The best order of 8 unequal ions in a linear harmonic trap

8 classical particles move on the x axis: 7 of kind A (charge q = 1, trap energy 0.5x²) and 1 of kind B (charge q = 3, trap energy 2x²). A pair at distance r adds qq′/r. Find the order in the ground state, and enclose its energy E₀.

Bounds, including the cost of other orders, are rounded outwards (lower ones down, upper ones up), and the closest rival's energy down and its slack up. Percentages come from the printed bounds.

Clusters first. Write each trap energy as kx²/2. The k total 11, so Lagrange's identity bounds the trap energy below by Σ_pairs kk′r²/22, and each pair can be minimized alone.
pair | number | energy | best r | minimum
AA | 21 | (1/22)r² + 1/r | 2.224 | 0.6745
AB | 7 | (2/11)r² + 3/r | 2.021 | 2.2270
So E₀ ≥ 29.75. The sum of a triple's three such pair energies has the minimum (certified as below) AAA 2.258 (×35), ABA 5.378 (×21). Each pair lies in 6 triples, and dividing the total by 6 gives E₀ ≥ 31.99. The 70 clusters of 4, divided by 15, give 34.41. The 56 clusters of 5, divided by 20, give 36.04.

In a fixed order each pair energy is convex in x′ − x, so it lies above its tangent at trial positions, a constant force qq′/r². The particles then decouple. With G the net force on one from the others, minimizing kx²/2 − Gx gives E ≥ E_trial − Σ (kx − G)²/(2k) for that whole order. Take AAAABAAA at −2.78, −2, −1.33, −0.69, 0.24, 1.22, 1.92, 2.72. For each later particle, a row gives the distance, the pair energy and the force on that particle.
A₁ | 0.78, 1.28205, 1.6437 | 1.45, 0.68966, 0.4756 | 2.09, 0.47847, 0.2289 | 3.02, 0.99338, 0.3289 | 4, 0.25, 0.0625 | 4.7, 0.21277, 0.0453 | 5.5, 0.18182, 0.0331
A₂ | 0.67, 1.49254, 2.2277 | 1.31, 0.76336, 0.5827 | 2.24, 1.33929, 0.5979 | 3.22, 0.31056, 0.0964 | 3.92, 0.2551, 0.0651 | 4.72, 0.21186, 0.0449
A₃ | 0.64, 1.5625, 2.4414 | 1.57, 1.91083, 1.2171 | 2.55, 0.39216, 0.1538 | 3.25, 0.30769, 0.0947 | 4.05, 0.24691, 0.061
A₄ | 0.93, 3.22581, 3.4686 | 1.91, 0.52356, 0.2741 | 2.61, 0.38314, 0.1468 | 3.41, 0.29326, 0.086
B₅ | 0.98, 3.06122, 3.1237 | 1.68, 1.78571, 1.0629 | 2.48, 1.20968, 0.4878
A₆ | 0.7, 1.42857, 2.0408 | 1.5, 0.66667, 0.4444
A₇ | 0.8, 1.25, 1.5625
particle | G | kx | slack
A₁ | −2.818 | −2.78 | 0.00072
A₂ | −1.971 | −2 | 0.00042
A₃ | −1.2647 | −1.33 | 0.0021
A₄ | −0.7225 | −0.69 | 0.00053
B₅ | 0.9381 | 0.96 | 6.0×10⁻⁵
A₆ | 1.2253 | 1.22 | 1.4×10⁻⁵
A₇ | 1.8931 | 1.92 | 0.00036
A₈ | 2.7197 | 2.72 | 4.5×10⁻⁸
The rows' pair energies sum to 4.08815 + 4.37271 + 4.42009 + 4.42577 + 6.05661 + 2.09524 + 1.25, and the trap adds 13.38850. The minimum for AAAABAAA is therefore in [40.0928, 40.0971].

trial for AAAABAAA | lower | upper | gap/E₀
equal spacing 0.8 from −2.9, matched to the equilibrium | 33.3 | 40.6 | 18%
equilibrium rounded to 0.1 | 39.83 | 40.12 | 0.72%
equilibrium rounded to 0.01 | 40.0928 | 40.0971 | 0.011%
equilibrium rounded to 0.001 | 40.096690 | 40.096714 | 6.0×10⁻⁵%
Measured from the final upper bound, the cluster bounds leave 26%, 20%, 14% and 10%.

The closest rival, AAAAABAA, taken at −2.84, −2.06, −1.4, −0.79, −0.19, 0.72, 1.79, 2.62, has the unbalanced forces 0.017, 0.001, −0.02, 0.006, 0.075, −0.1, −0.004, 0.016, so it can't go below its energy less its slack, 40.531 − 0.005 = 40.526. Certifying all 4 orders (up to reflection) at their equilibria, in interval arithmetic, took under 0.01 s.
rank | order | spacings | E, at least
1 | AAAABAAA | 0.79, 0.67, 0.64, 0.93, 0.98, 0.70, 0.80 | 40.096711
2 | AAAAABAA | 0.78, 0.66, 0.61, 0.60, 0.90, 1.07, 0.83 | 40.531
3 | AAAAAABA | 0.77, 0.65, 0.60, 0.58, 0.58, 0.90, 1.26 | 41.44
4 | AAAAAAAB | 0.77, 0.65, 0.59, 0.57, 0.56, 0.58, 0.90 | 42.95
The first equilibrium's energy is at most 40.096712. So 40.096711 ≤ E₀ ≤ 40.096712, and the ground state is AAAABAAA. Any inequivalent order costs at least 0.43 more, about 1.1% of E₀.